Order of two Bloch levels at Γ in a base-centred orthorhombic lattice with space group Aem2

A particle in the infinite continuum has H = −∇² + V, with

V = 0.8 C₁ − 0.6 C₂ + 0.3 C₃
C₁ = cos x
C₂ = sin x sin y cos z
C₃ = sin 2z

The coordinates are the phases bᵢ·r of the conventional cell's reciprocal basis, so ∇² = ∂x² + 1.5∂y² + 2∂z², with energies in units of ħ²b₁²/2m. Reciprocal vectors G = (h, j, l) have integer entries with j + l even, and |G|² = h² + 1.5j² + 2l².

At Bloch vector k = (0, 0, 0), sector A is even under (x, y, z) → (x, −y + π, z), and odd under (−x, −y, z). Sector B is even under (−x, y + π, z) and (−x, −y, z). Bound their lowest levels, E_A and E_B, and Δ = E_B − E_A.

Bounds are rounded outwards (lower ones down, upper ones up). Percentages, and bounds on Δ for this V, come from the printed numbers.

Term by term V ≥ −(0.8×1 + 0.6×1 + 0.3×1) = −1.7, and subdividing the cell proves V ≥ v = −1.23.

Sector A has symmetrized waves of kinetic energy 1, 3.5, 3.5, …, of which nine are needed.

function | kinetic energy t | mean square
f₁ = sin x | 1 | 1/2
f₂ = sin y cos z | 3.5 | 1/4
f₃ = sin 2x | 4 | 1/2
f₄ = cos x sin y cos z | 4.5 | 1/8
f₅ = cos 2x sin y cos z | 7.5 | 1/8
f₆ = sin 3x | 9 | 1/2
f₇ = sin x sin 2z | 9 | 1/4
f₈ = sin 2x sin 2z | 12 | 1/4
f₉ = cos 3x sin y cos z | 12.5 | 1/8

C₁f₁ = (1/2) f₃
C₂f₁ = (1/2) f₂ − (1/2) f₅
C₃f₁ = f₇
Vf₁ = −0.3 f₂ + 0.4 f₃ + 0.3 f₅ + 0.3 f₇
C₁f₃ = (1/2) f₁ + (1/2) f₆
C₂f₃ = (1/2) f₄ − (1/2) f₉
C₃f₃ = f₈
Vf₃ = 0.4 f₁ − 0.3 f₄ + 0.4 f₆ + 0.3 f₈ + 0.3 f₉

So f₁ has energy θ = 1, and squared couplings (after normalization) w₂ = 0.3²/2 = 0.045, w₃ = 0.4² = 0.16, w₅ = 0.3²/4 = 0.0225 and w₇ = 0.3²/2 = 0.045. Orthogonal to f₁ and f₃, H ≥ t + v ≥ 3.5 − 1.23 = 2.27. So E = 0.903 is a lower bound if the Schur complement of H − E on f₁ and f₃ is nonnegative. Each other function lowers that by at most the product of its couplings over t + v − E, which leaves 1/2 × [[a, b], [b, c]], with
a = 0.097 − 0.045/1.367 − 0.0225/5.367 − 0.045/6.867 ≥ 0.0533
c = 3.097 − 0.0225/2.367 − 0.16/6.867 − 0.045/9.867 − 0.0225/10.367 ≥ 3.0574
b = 0.4
As a > 0 and ac ≥ b², E_A ≥ 0.903. From above, f₁ + u f₃ has energy (1 + 0.8 u + 4 u²)/(1 + u²), and u = −0.13 gives E_A ≤ 0.948.

Sector B starts at t = 0, 1, 4, …, of which seven are needed.

function | t | mean square
g₁ = 1 | 0 | 1
g₂ = cos x | 1 | 1/2
g₃ = cos 2x | 4 | 1/2
g₄ = sin x sin y cos z | 4.5 | 1/8
g₅ = sin 2x sin y cos z | 7.5 | 1/8
g₆ = sin 2z | 8 | 1/2
g₇ = cos x sin 2z | 9 | 1/4

C₁g₁ = g₂
C₂g₁ = g₄
C₃g₁ = g₆
Vg₁ = 0.8 g₂ − 0.6 g₄ + 0.3 g₆
C₁g₂ = (1/2) g₁ + (1/2) g₃
C₂g₂ = (1/2) g₅
C₃g₂ = g₇
Vg₂ = 0.4 g₁ + 0.4 g₃ − 0.3 g₅ + 0.3 g₇

Here θ = 0, and w₂ = 0.8²/2 = 0.32, w₄ = 0.6²/8 = 0.045 and w₆ = 0.3²/2 = 0.045. Keeping g₁ and g₂, with E = −0.282 below 4 − 1.23:
a = 0.282 − 0.045/3.552 − 0.045/7.052 ≥ 0.2629
c = 0.641 − 0.08/3.052 − 0.01125/6.552 − 0.0225/8.052 ≥ 0.6102
b = 0.4
As a > 0 and ac ≥ b², E_B ≥ −0.282. From above, g₁ + u g₂ has energy (0.8 u + 0.5 u²)/(1 + 0.5 u²), and u = −0.64 gives E_B ≤ −0.254.

So far −1.23 ≤ Δ ≤ −1.157, which already puts B lower. Now let P project on a sector's n functions of least kinetic energy, listed above or not. Ritz's upper bound ignores the rest. Schur's lower bound keeps the couplings to them, but lowers V to −1.23 among them. Aronszajn's lowers W = V + 1.23 ≥ 0 to WP(PWP)⁻¹PW, and also bounds the second level, which Temple's inequality needs.

sector | n | Ritz (upper) | Schur | Aronszajn | Temple | (upper − best lower)/splitting | time
A | 1 | 1.00 | 0.87 | 0.88 | 0.78 | 10% | 6 ms
A | 3 | 0.983 | 0.886 | 0.893 | 0.860 | 7.5% | 3 ms
A | 7 | 0.930 | 0.918 | 0.918 | 0.897 | 1.0% | 4 ms
A | 17 | 0.919979 | 0.919948 | 0.919948 | 0.919753 | 0.0026% | 5 ms
A | 38 | 0.9199525 | 0.9199501 | 0.9199501 | 0.9199272 | 0.00020% | 8 ms
B | 1 | 0.00 | −0.70 | −0.56 | −0.74 | 47% | 4 ms
B | 3 | −0.261 | −0.279 | −0.278 | −0.320 | 1.4% | 3 ms
B | 7 | −0.2687 | −0.2761 | −0.2759 | −0.3040 | 0.60% | 4 ms
B | 17 | −0.275221 | −0.275238 | −0.275237 | −0.275384 | 0.0013% | 4 ms

Hence −1.1951895 ≤ Δ ≤ −1.1951711, and B is lower. Among all the levels at this k (uncertified), E_A is band 2 and E_B is band 1.

First-order perturbation theory gives Δ = −1. Second order gives 1 − 0.045/2.5 − 0.16/3 − 0.0225/6.5 − 0.045/8 ≈ 0.91958 for A, which is provably too low, by about 0.031% of |Δ|. For B it gives 0 − 0.32/1 − 0.045/4.5 − 0.045/8 ≈ −0.33563, which is provably too low, by about 5.1% of |Δ|.

With λV in place of V, the two unrounded second-order sums predict Δ ≈ −1 − 0.2552 λ².

λ | predicted | certified Δ
−1 | −1.26 | [−1.20, −1.19]
0.25 | −1.02 | [−1.02, −1.01]
0.5 | −1.06 | [−1.06, −1.05]
1 | −1.26 | [−1.20, −1.19]
2 | −2.02 | [−1.52, −1.51]
4 | −5.08 | [−1.94, −1.93]